Weighted clusters for a Kitaev–Heisenberg–Γ-type model on the hyperoctagon lattice, K = (1, 1), J = 0.3, Γ = 0.2

Spins 1/2 with Pauli matrices σ = (X, Y, Z) sit on the infinite hyperoctagon lattice (the cubic three-coordinated net (10,3)-a). Its 3D cell has eight sites (A1 to A8), and A6(−1,0,0) is A6 shifted by (−1,0,0) cells. Each cell's twelve bonds form two symmetry classes:
class 1, K₁ = 1: x-bonds A1–A4, A2–A8, A3–A6(−1,0,0), A5–A7; y-bonds A1–A3, A2–A5, A4–A6, A7–A8(1,0,0) (making chains)
class 2, K₂ = 1: z-bonds A1–A2, A3–A8(0,−1,0), A4–A5(0,0,1), A6–A7(0,−1,1) (making dimers)
H = Σ K σᵞᵢσᵞⱼ + J Σ σᵢ·σⱼ + Γ Σ (σᵅᵢσᵝⱼ + σᵝᵢσᵅⱼ) counts each bond once, with J = 0.3 and Γ = 0.2. Here γ is the bond's own axis, and α and β are the other two. Bound the ground-state energy per site, e.

Bounds are rounded outwards (lower ones down, upper ones up). Gaps and percentages come from the printed numbers.

Let k₁, k₂ be the means of ⟨σᵞσᵞ⟩ over each class, c₁, c₂ those of ⟨σ·σ⟩ over each class and g₁, g₂ those of ⟨σᵅσᵝ + σᵝσᵅ⟩ over each class. Then e = k₁ + 0.5 k₂ + 0.3 c₁ + 0.15 c₂ + 0.2 g₁ + 0.1 g₂. A symmetry that permutes the bonds' axes permutes X, Y and Z with them, by a rotation that includes time reversal if the permutation is odd. One bond is diagonal in Bell states, with levels −1.9, −0.7, 0.9, 1.7. Term by term, e ≥ −(3/2) × 1.9 = −2.8500.

Any state bounds e from above. These repeat a unit along the given cell vectors, perhaps with commuting or disjoint gates on top, so that interval arithmetic can evaluate them on the infinite lattice.
optimized unit | repeated by | e ≤
eight unentangled spins | (1,0,0) (0,1,0) (0,0,1) | −1.15 + 10⁻⁶
eight spins with 12 commuting gates exp(−iθSᶻSᶻ), one a bond, in local axes | (1,0,0) (0,1,0) (0,0,1) | −1.4164
one 16-site cluster | (2,0,0) (0,1,0) (0,0,1) | −1.3579
one 16-site cluster joined by three 4-site and one 3-site gate | (1,0,1) (1,0,−1) (0,1,0) | −1.4443

For Anderson's cluster bound, spread one cell's total couplings, 8 for k₁, 4 for k₂, 2.4 for c₁, 1.2 for c₂, 1.6 for g₁ and 0.8 for g₂, over the matching terms in a cluster, to make an operator W. Averaged over its symmetry copies, ⟨W⟩ = 8e in the ground state, so e ≥ λ/8 for its lowest eigenvalue λ. The weights can be tuned, and other terms added with weights that cancel over equivalent places, since neither changes that average. These are five of 32 clusters tried with tuned weights, each the best trade-off of bound and simplicity in its size range, except IV, picked as a weaker contrast:
I, a class-2 bond with three of its four neighbours: A1, A2, A3, A4, A5
II, a class-2 bond with its four neighbours and one further site: A1, A2, A3, A4, A5, A8, A3(0,1,0)
III, A1 with its three neighbours and four further sites: A1, A2, A3, A4, A5(0,0,1), A8(0,−1,0), A6, A6(−1,0,0)
IV, A1 with its three neighbours and four further sites: A1, A2, A3, A4, A6, A6(−1,0,0), A3(1,0,0), A4(−1,0,0)
V, A1 with its three neighbours and six further sites: A1, A2, A3, A4, A5, A8, A5(0,0,1), A8(0,−1,0), A6, A6(−1,0,0)

The table has certified lower bounds on e, with the number of free weights in brackets. The gap is from a row's best bound to the best trial state's energy, relative to that energy's magnitude, 1.4443.
cluster | sites | bonds by class | equal weights | tuned weights | added pair terms | added four-site terms | gap | seconds
I | 5 | 3+1 | −1.7309 | −1.6433 (6) | −1.6194 (57) | −1.6194 (168) | 12% | 1
II | 7 | 4+2 | −1.7573 | −1.6017 (12) | −1.5744 (127) | not run | 9.0% | 12
III | 8 | 4+3 | −1.6362 | −1.5765 (6) | −1.5519 (68) | not run | 7.4% | 7
IV | 8 | 6+1 | −1.8954 | −1.6375 (6) | −1.5803 (68) | not run | 9.4% | 4
V | 10 | 6+3 | −1.6080 | −1.5430 (9) | not run | not run | 6.8% | 4
On V, tuned weights close 40% of the gap from −1.6080. The 7 sites of II beat the 8 of IV by 0.0059.

Number the sites of V from 1 to 10. Each row's terms share its weight evenly.
for | terms | equal weight | mean in a ground state of that W | tuned weight
k₁ | 1–3, 1–4 | 8/3 | −0.426 | 5.4
k₁ | 2–5, 2–6 | 8/3 | −0.620 | 1.3
k₁ | 3–10, 4–9 | 8/3 | −0.620 | 1.3
k₂ | 1–2 | 4/3 | −0.426 | 2.7
k₂ | 3–8, 4–7 | 8/3 | −0.620 | 1.3
c₁ | 1–3, 1–4 | 0.8 | −1.214 | 1.4
c₁ | 2–5, 2–6 | 0.8 | −1.761 | 0.5
c₁ | 3–10, 4–9 | 0.8 | −1.761 | 0.5
c₂ | 1–2 | 0.4 | −1.214 | 0.7
c₂ | 3–8, 4–7 | 0.8 | −1.761 | 0.5
g₁ | 1–3, 1–4 | 8/15 | −0.260 | 1.6
g₁ | 2–5, 2–6 | 8/15 | −0.193 | 0
g₁ | 3–10, 4–9 | 8/15 | −0.193 | 0
g₂ | 1–2 | 4/15 | −0.260 | 0.8
g₂ | 3–8, 4–7 | 8/15 | −0.193 | 0
Equal weights let k₁ be −0.620 on 2–5 but −0.426 on the equivalent 1–3. Tuning gives these two terms the weights 0.65 and 2.7, and both means become −0.536 in a mixture of the tuned W's lowest states. With these rounded weights, interval Cholesky factorization proves W ≥ −12.3441, so e ≥ −1.5431. The table's −1.5430 comes from a separate certificate, with the weights tuned to seven decimals.

The best lower bound is the table's entry for V with tuned weights, whose certificate isn't printed. So −1.5430 ≤ e ≤ −1.4443, which is 0.2943 to 0.3930 below the unentangled state's −1.15. Diagonalizing 16 sites with periods (1,0,1) (1,0,−1) (0,1,0) gives an uncertified −1.4807.
uncertified mean | optimum of cluster V | best trial state | difference × coefficient in e
k₁ | −0.5356 | −0.4794 | 0.0562
k₂ | −0.5355 | −0.4750 | 0.0303
c₁ | −1.4951 | −1.4141 | 0.0243
c₂ | −1.4948 | −1.3915 | 0.0155
g₁ | −0.2230 | −0.3159 | −0.0186
g₂ | −0.2232 | −0.3130 | −0.0090
The last column adds up to 0.0987, which is cluster V's gap.

Retuning cluster III, without added terms, at other values of Γ gives these bounds, beside some of its uncertified means:
Γ | e ≥ | g₁ | g₂
−0.4 | −1.6254 | 0.22 | 0.18
−0.2 | −1.5734 | 0.15 | 0.11
0 | −1.5459 | 0.0001 | 0.001
0.4 | −1.6487 | −0.30 | −0.28
0.6 | −1.7518 | −0.39 | −0.39
1 | −2.0289 | −0.52 | −0.54
Used as a trial state at another Γ, the original ground state has energy e + (g₁ + 0.5 g₂)(Γ − 0.2), which can't be below that row's bound. Since e ≤ −1.4443, Γ = 1 gives g₁ + 0.5 g₂ ≥ (−2.0289 + 1.4443)/0.8 ≥ −0.731 and Γ = −0.4 gives g₁ + 0.5 g₂ ≤ (−1.6254 + 1.4443)/(−0.6) ≤ 0.302.